The best order of 7 unequal ions in a linear harmonic trap

7 classical particles move on the x axis: 5 of kind A (charge q = 1, trap energy 0.5x² + 0.1x) and 2 of kind B (charge q = 2, trap energy x² − x). A pair at distance r adds qq′/r. Find the order in the ground state, and enclose its energy E₀.

Bounds, including the cost of other orders, are rounded outwards (lower ones down, upper ones up), and the closest rival's energy down and its slack up. Percentages come from the printed bounds.

In a fixed order each pair energy is convex in x′ − x, so it lies above its tangent at trial positions, a constant force qq′/r². The particles then decouple. With G the net force on one from the others and the linear term, minimizing kx²/2 − Gx, where k = q, gives E ≥ E_trial − Σ (kx − G)²/(2k) for that whole order. Take AAAAABB at −2.59, −1.77, −1.07, −0.41, 0.25, 1.16, 2.38. For each later particle, a row gives the distance, the pair energy and the force on that particle.
A₁ | 0.82, 1.21951, 1.487 | 1.52, 0.65789, 0.433 | 2.18, 0.45872, 0.21 | 2.84, 0.35211, 0.124 | 3.75, 0.53333, 0.142 | 4.97, 0.40241, 0.081
A₂ | 0.7, 1.42857, 2.041 | 1.36, 0.73529, 0.541 | 2.02, 0.49505, 0.245 | 2.93, 0.68259, 0.233 | 4.15, 0.48193, 0.116
A₃ | 0.66, 1.51515, 2.296 | 1.32, 0.75758, 0.574 | 2.23, 0.89686, 0.402 | 3.45, 0.57971, 0.168
A₄ | 0.66, 1.51515, 2.296 | 1.57, 1.27389, 0.811 | 2.79, 0.71685, 0.257
A₅ | 0.91, 2.1978, 2.415 | 2.13, 0.93897, 0.441
B₆ | 1.22, 3.27869, 2.687
particle | G | kx | slack
A₁ | −2.577 | −2.59 | 8.5×10⁻⁵
A₂ | −1.789 | −1.77 | 0.00018
A₃ | −1.066 | −1.07 | 8.0×10⁻⁶
A₄ | −0.417 | −0.41 | 2.5×10⁻⁵
A₅ | 0.283 | 0.25 | 0.00054
B₆ | 2.316 | 2.32 | 4.0×10⁻⁶
B₇ | 4.75 | 4.76 | 2.5×10⁻⁵
The rows' pair energies sum to 3.62397 + 3.82343 + 3.7493 + 3.50589 + 3.13677 + 3.27869, and the trap adds 8.51925. The minimum for AAAAABB is therefore in [29.6364, 29.6374].

trial for AAAAABB | lower | upper | gap/E₀
equal spacing 0.8 from −2.7, matched to the equilibrium | 19 | 31 | 40%
equilibrium rounded to 0.1 | 29.46 | 29.66 | 0.67%
equilibrium rounded to 0.01 | 29.63646 | 29.63731 | 0.0029%
equilibrium rounded to 0.001 | 29.63710 | 29.63725 | 0.00051%

The closest rival, AAAABAB, taken at −2.56, −1.74, −1.03, −0.36, 0.53, 1.38, 2.38, has the unbalanced forces −0.017, 0.01, −0.053, 0.098, −0.053, −0.042, 0.047, so it can't go below its energy less its slack, 30.238 − 0.009 = 30.229. Certifying all 21 orders at their equilibria, in interval arithmetic, took 0.04 s. The table has the lowest 14 and the highest two.
rank | order | spacings | E, at least
1 | AAAAABB | 0.82, 0.70, 0.66, 0.66, 0.91, 1.22 | 29.63724
2 | AAAABAB | 0.82, 0.71, 0.68, 0.88, 0.85, 1.01 | 30.238
3 | AAAABBA | 0.83, 0.71, 0.68, 0.90, 1.10, 0.99 | 30.76
4 | AAABAAB | 0.83, 0.73, 0.90, 0.80, 0.67, 1.00 | 30.93
5 | AAABABA | 0.83, 0.73, 0.91, 0.82, 0.90, 0.99 | 31.43
6 | AABAAAB | 0.85, 0.96, 0.78, 0.63, 0.66, 0.99 | 31.71
7 | AAABBAA | 0.84, 0.73, 0.92, 1.05, 0.85, 0.79 | 32.02
8 | AABAABA | 0.85, 0.96, 0.79, 0.64, 0.89, 0.99 | 32.21
9 | ABAAAAB | 1.11, 0.80, 0.61, 0.62, 0.66, 0.99 | 32.62
10 | AABABAA | 0.86, 0.97, 0.81, 0.86, 0.85, 0.79 | 32.77
11 | ABAAABA | 1.12, 0.80, 0.62, 0.64, 0.89, 0.99 | 33.12
12 | AABBAAA | 0.86, 0.98, 1.04, 0.79, 0.67, 0.78 | 33.42
13 | ABAABAA | 1.12, 0.81, 0.64, 0.85, 0.85, 0.79 | 33.68
14 | BAAAAAB | 0.84, 0.62, 0.61, 0.62, 0.66, 0.99 | 33.75
20 | BABAAAA | 0.87, 0.86, 0.76, 0.62, 0.66, 0.78 | 36.10
21 | BBAAAAA | 1.11, 0.75, 0.59, 0.61, 0.66, 0.78 | 36.88
The first equilibrium's energy is at most 29.63725. So 29.63724 ≤ E₀ ≤ 29.63725, and the ground state is AAAAABB. Any other order costs at least 0.60 more, about 2.0% of E₀.